Three electrons in a triple well, in one dimension

Three electrons (ħ = m = 1) move in the continuum on the whole line, in the potential v(x) = −4/cosh²((x + 2)/0.75) − 4/cosh²(x/0.75) − 4/cosh²((x − 2)/0.75). They have the softened Coulomb repulsion w(r) = 1/√(r² + 0.0625). E is the lowest doublet, and E′ the lowest quartet.

Bounds, including those on v, orbital energies and Onsager's cost, are rounded outwards (lower ones down, upper ones up). Gaps come from the printed numbers.

Cutting the line at ±6 with Neumann conditions can only lower E, and v ≥ −0.001 outside. With one, two or three electrons out there, their repulsion dropped and the rest bounded as below, the energy is at least −5.309 − 0.001 = −5.310, −3.001 − 2 × 0.001 = −3.003 or −3 × 0.001 = −0.003. So a lower bound for |x| < 6 holds on the whole line, up to −5.310.

Inside the cuts, orbitals 1 to 5 have energies of at least −3.001, −2.695, −2.410, −0.915, −0.318. Dropping w gives E ≥ −2 × 3.001 − 2.695 = −8.697.

Onsager: w is positive definite, so the three electrons with countercharges 0.6, 0.7 and 0.6 at −2, 0 and 2 have energy ≥ 0, self-terms included. In place of their repulsion, v gains 0.6w(|x + 2|) + 0.7w(|x|) + 0.6w(|x − 2|), at a cost of ½(3 + 0.6² + 0.7² + 0.6²)w(0) + 0.84w(2) + 0.36w(4) ≤ 8.927. The new levels inside the cuts give E ≥ −2 × 0.903 − 0.720 − 8.927 = −11.453, worse than dropping w.

A preliminary trial state gives E ≤ −6.82. Bazley's inequality w ≥ P[P(w + c)⁻¹P]⁻¹P − c holds for any projection P and shift c > 0. If P keeps the orbital products with energy under the cutoff −6.82 + 3c, all others stay at or above −6.82, and a finite matrix gives the bound. Projected singly, the pairs in the orbitals (1,1,2), even or odd under exchange, would trade means for harmonic means:
pair | number | ⟨w⟩ | 1/⟨1/(w + 0.3)⟩ − 0.3
(1,1) even | 1 | 1.299 | 0.827
(1,2) odd | 1.5 | 0.849 − 0.389 ≈ 0.460 | 0.405
(1,2) even | 0.5 | 0.849 + 0.389 ≈ 1.238 | 0.823
First order is about −8.697 + 1.299 + 1.5 × 0.460 + 0.5 × 1.238 ≈ −6.089. The cutoff −5.92 keeps 20 doublets and gives −6.860. The best trial state's main configurations in the first eight orbitals have these uncertified weights.
orbitals | energy | in that matrix's lowest state | in the best trial state
(1,1,2) | −2 × 3.001 − 2.695 = −8.697 | 0.6393 | 0.5986
(1,2,3) | −3.001 − 2.695 − 2.410 = −8.106 | 0.2417 | 0.2511
(2,3,3) | −2.695 − 2 × 2.410 = −7.515 | 0.1022 | 0.1209
(1,1,4) | −2 × 3.001 − 0.915 = −6.917 | 0.0091 | 0.0112
(1,3,4) | −3.001 − 2.410 − 0.915 = −6.326 | 0.0040 | 0.0059
(1,2,5) | −3.001 − 2.695 − 0.318 = −6.014 | 0.0032 | 0.0046
(3,3,4) | −2 × 2.410 − 0.915 = −5.735 | left out | 0.0024
all others | – | 0.0005 | 0.0053

Rayleigh–Ritz with walls at ±6 gives upper bounds, and gaps are relative to w's effect, 1.87.
c | cutoff | Neumann states | lower | upper | gap | time
0.3 | −5.92 | 20 | −6.860 | −6.794 | 3.5% | 30 ms
0.7 | −4.72 | 53 | −6.846 | −6.809 | 2.0% | 30 ms
1.5 | −2.32 | 158 | −6.833 | −6.821 | 0.64% | 40 ms
3 | 2.18 | 563 | −6.8273 | −6.8234 | 0.21% | 0.14 s
5 | 8.18 | 1386 | −6.8256 | −6.8240 | 0.086% | 0.88 s
At the fixed cutoff 2.18, c = 0.15 gives −6.8337, c = 1.5 gives −6.8291, c = 3 gives −6.8273 and c = 3.3 gives only the omitted states' 2.18 − 3 × 3.3 = −7.72. Altogether −6.8256 ≤ E ≤ −6.8240.

The same method encloses the other state.
state | bound without w (inside the cuts) | main orbitals and weight | lower | upper | minus E
lowest quartet | −8.106 | (1,2,3), 98% | −6.70539 | −6.70512 | [0.11861, 0.12048]

Other repulsions give:
w | E | E′ − E
0.1/√(r² + 0.0625) | [−8.44631, −8.44565] | [0.48524, 0.48593]
0.25/√(r² + 0.0625) | [−8.1134, −8.1109] | [0.36474, 0.36734]
0.5/√(r² + 0.0625) | [−7.6357, −7.6313] | [0.23730, 0.24197]
1.5/√(r² + 0.0625) | [−6.1045, −6.1018] | [0.06653, 0.06999]